Free energy of a spin-3/2 Heisenberg cluster on a 2×3 grid with both diagonals

Quantum spins a, b, c, d, e, f of size 3/2 have H = ΣJ S·S′ = a·b + a·e + b·c + b·d + b·f + c·e + d·e + e·f − 2 (a·d + b·e + c·f). With ħ and Boltzmann's constant 1, bound F = −T ln Z at T = 5.

Bounds are rounded outwards (lower ones down, upper ones up), and the gaps between them come from the printed numbers.

There are 4⁶ = 4096 states. With X = S(S + 1) = 15/4, the means mₙ of Hⁿ over them are m₁ = 0, m₂ = ΣJ²XX′/3 = (8×(15/4)² + 3×4×(15/4)²)/3 = 375/4 and, with eight triangles, abd, abe, ade, bce, bcf, bde, bef and cef, m₃ = (2/3)ΣΠ(JX) − ΣJ³XX′/6 = (2/3)(−8×3375/32) − (−225)/6 = −525. Exact integer traces give the next ones as 440505/16, −1661175/4, 930206775/64, −1345305885/4.

Adding angular momenta, b·(a + c + d + f) ≥ −21/2, −2 a·d ≥ −9/2, e·(a + c + d + f) ≥ −21/2, −2 b·e ≥ −9/2 and −2 c·f ≥ −9/2, so H ≥ −69/2. Likewise b·(a + c + d + f) ≤ 9, −2 a·d ≤ 15/2, e·(a + c + d + f) ≤ 9, −2 b·e ≤ 15/2 and −2 c·f ≤ 15/2, so H ≤ 81/2.

Z/4096 is the mean over the spectrum of φ(x) = exp(−(1/5)x), whose derivatives alternate in sign. A Gauss, Radau or Lobatto rule replaces the spectrum by a few weighted nodes with the same first K moments. It fixes none, one or both of those two ends as nodes, and the others are the roots of an orthogonal polynomial. By Hermite's remainder it overestimates Z if it has a node at −69/2, and otherwise underestimates it.
K = 2: Radau gives (125/1712) φ(−69/2) + 0.9270 φ(125/46) ≈ 72.45 + 0.54, so F ≥ −63.041.
   Radau gives 0.94593 φ(−125/54) + (125/2312) φ(81/2) ≈ 1.5029 + 2×10⁻⁵, so F ≤ −43.625.
K = 3: Lobatto gives 0.0481266 φ(−69/2) + 0.9300 φ(725/869) + 0.02184 φ(81/2) ≈ 47.75 + 0.79 + 7×10⁻⁶, so F ≥ −61.001.
   Gauss, from the roots of 20x² + 112x − 1875, gives 0.36110 φ(−12.879) + 0.63890 φ(7.2792) ≈ 4.746 + 0.149, so F ≤ −49.529.
K = 4: Radau, from the roots of 60220x² − 50456x − 4592125, gives 0.015307 φ(−69/2) + 0.4857 φ(−8.324) + 0.4990 φ(9.161) ≈ 15.189 + 2.567 + 0.080, so F ≥ −55.995.
   Radau, from the roots of 118220x² + 1117144x − 10029625, gives 0.279534 φ(−15.0768) + 0.7159 φ(5.627) + 0.004598 φ(81/2) ≈ 5.7015 + 0.2323 + 1×10⁻⁶, so F ≤ −50.492.
K = 5: Lobatto, from the roots of x² + 2.382x − 78.94, gives 0.011679 φ(−69/2) + 0.40911 φ(−10.155) + 0.5775 φ(7.773) + 0.001682 φ(81/2) ≈ 11.589 + 3.118 + 0.122 + 5×10⁻⁷, so F ≥ −55.072.
   Gauss, from the roots of x³ + 13.40916x² − 218.5787x − 732.1087, gives 0.09567478 φ(−21.87224) + 0.57312 φ(−2.9363) + 0.3312 φ(11.40) ≈ 7.5962 + 1.0311 + 0.0339, so F ≤ −52.383.
K = 6: Radau, from the roots of x³ + 2.9973x² − 209.86x + 61.854, gives 0.006033 φ(−69/2) + 0.18265 φ(−16.193) + 0.5792 φ(0.2961) + 0.2321 φ(12.90) ≈ 5.986 + 4.657 + 0.546 + 0.018, so F ≥ −53.672.
   Radau, from the roots of x³ + 18.15215x² − 173.7589x − 1134.498, gives 0.0712113 φ(−23.4928) + 0.519590 φ(−4.77425) + 0.408719 φ(10.1149) + 0.000480123 φ(81/2) ≈ 7.818 + 1.350 + 0.054 + 1×10⁻⁷, so F ≤ −52.696.

Twenty traces took 19 s. Gaps are relative to −T ln 4096 − F, which is 11.7 at the last row's midpoint, and some odd K are skipped.
K | F ≥ | F ≤ | gap
6 | −53.672 | −52.696 | 8.3%
7 | −53.490 | −53.131 | 3.1%
8 | −53.299 | −53.189 | 0.94%
9 | −53.280 | −53.248 | 0.27%
10 | −53.2630 | −53.2549 | 0.069%
12 | −53.26070 | −53.26028 | 0.0036%
14 | −53.260585 | −53.260568 | 0.00015%
15 | −53.2605817 | −53.2605793 | 2.1×10⁻⁵%
For the lower bound at K = 6, the bond-by-bond floor −87/2 gives −54.614.

The susceptibility has χT = tr M²e^(−H/T)/Z, with M = ΣSᶻ. The same rules bound that trace, on the spectrum weighted by M², and it is divided by the opposite bound on Z. The mean of M² over all states is ΣX/3 = 15/2, that of M²H is (2/9)ΣJXX′ = 25/4, and higher powers of H give 4375/8, −36245/16, 4236175/32, −123645395/64. With K = 12:
T | F ≥ | F ≤ | χT ≥ | χT ≤
20 | −168.919 | −168.918 | 7.001 | 7.002
10 | −88.696 | −88.695 | 6.240 | 6.241
5 | −53.261 | −53.260 | 4.916 | 4.918
5/2 | −40.93 | −40.86 | 4.07 | 4.29
5/4 | −37.22 | −36.66 | 2.50 | 6.26